Casimir inequalities for a spin-½ Heisenberg strip with five sites, three triangles and one pendant spin per cell

Each cell n ∈ ℤ has spins aₙ, bₙ, cₙ, dₙ and fₙ of length ½ (ħ = 1), and

H = Σₙ [−2 (aₙ·bₙ + bₙ·cₙ + bₙ·fₙ + fₙ·bₙ₊₁ + cₙ·fₙ + fₙ·aₙ₊₁) + aₙ·cₙ + bₙ·dₙ].

Bound the ground-state energy per cell, e, in exact rationals by adding angular momenta.

Bounds and percentage ranges are rounded outwards (lower ends down, upper ends up). The gap and percentages come from the printed bounds.

Averaged over n, let x = ⟨aₙ·bₙ + bₙ·cₙ⟩/2, y = ⟨aₙ·cₙ⟩, z = ⟨bₙ·dₙ⟩, u = ⟨bₙ·fₙ + fₙ·bₙ₊₁⟩/2 and v = ⟨cₙ·fₙ + fₙ·aₙ₊₁⟩/2, so that e = −4x + y + z − 4u − 4v. A block here is two groups of spins, with one coupling inside each and one between them. The pairs in a group of total length A add up to [A(A + 1) − Σs(s + 1)]/2, and groups of lengths A ≥ B have a scalar product in [−B(A + 1), AB]. A block's lowest level, averaged over its images under the lattice's symmetries, is a linear inequality on the means, and a linear program combines these.

Single bonds give x ≤ 1/4, y ≥ −3/4, z ≥ −3/4, u ≤ 1/4 and v ≤ 1/4, so e ≥ −1 − 3/4 − 3/4 − 1 − 1 = −9/2 = −4.5.

Blocks of three spins:
- With a₁ + c₁ of length 0 or 1, −2 b₁·(a₁ + c₁) + a₁·c₁ is at least 0 − 3/4 = −3/4 or −1 + 1/4 = −3/4, so −4x + y ≥ −3/4 (the last optimum had −7/4).
Then e = (−4x + y) + z − 4u − 4v ≥ −3/4 − 3/4 − 1 − 1 = −7/2 = −3.5. An optimal point is x = 1/4, y = 1/4, z = −3/4, u = 1/4, v = 1/4. Such blocks of four, five or six gain nothing in x, y, z, u and v alone.

All two-group blocks of up to six among seven consecutive spins (ordered a₁, b₁, c₁, d₁, f₁, a₂, …), with 20 unknowns, stay at −7/2.

From above, take products of blocks in which two groups at full length are coupled to their least total spin. The projection theorem gives the moments, and a bond between blocks has their product. Periods of 1 and 2 cells were searched.
- Single spins, repeated every cell: point a₁, b₁, c₁, f₁ up and d₁ down. Then x = 1/4, y = 1/4, z = −1/4, u = 1/4 and v = 1/4, so e ≤ −3.
- Pairs: nothing lower was found.
- Up to five spins: nothing lower was found.

Numerically, locally translation-invariant density matrices on 11 spins certify e ≥ −3.1221 (0.8 s for the best cluster tried), and a matrix-product state of bond dimension 32 certifies e ≤ −3.1177 (0.6 s). The gap between the rational bounds −7/2 and −3 is 0.500, about 16% of |e| ≈ 3.1177. By the numerical bounds, the rational lower bound's own error is 75 to 77% of that gap.

The matrix-product state has x = 0.2443, y = 0.2470, z = −0.4304, u = 0.2402 and v = 0.2491 (uncertified). Its excess over −7/2 is the sum of each inequality's slack times its multiplier:

inequality | slack | multiplier | product
−4x + y ≥ −3/4 | 0.0198 | 1 | 0.0198
z ≥ −3/4 | 0.3196 | 1 | 0.3196
u ≤ 1/4 | 0.0098 | 4 | 0.0392
v ≤ 1/4 | 0.0009 | 4 | 0.0036

These products, from the rounded means, add up to 0.3822.

With coupling J on the x, u and v bonds, e = 2Jx + y + z + 2Ju + 2Jv. Other blocks then matter too:
- With a₂ + b₂ of length 0 or 1, −2 f₁·(a₂ + b₂) + a₂·b₂ is at least 0 − 3/4 = −3/4 or −1 + 1/4 = −3/4, so x − 2u − 2v ≥ −3/4.

J | optimal x, y, z, u, v | e ≥
−4 to −4/3 | 1/4, 1/4, −3/4, 1/4, 1/4 | −1/2 + (3/2)J
−4/3 to 0 | 0, −3/4, −3/4, 1/4, 1/8 | −3/2 + (3/4)J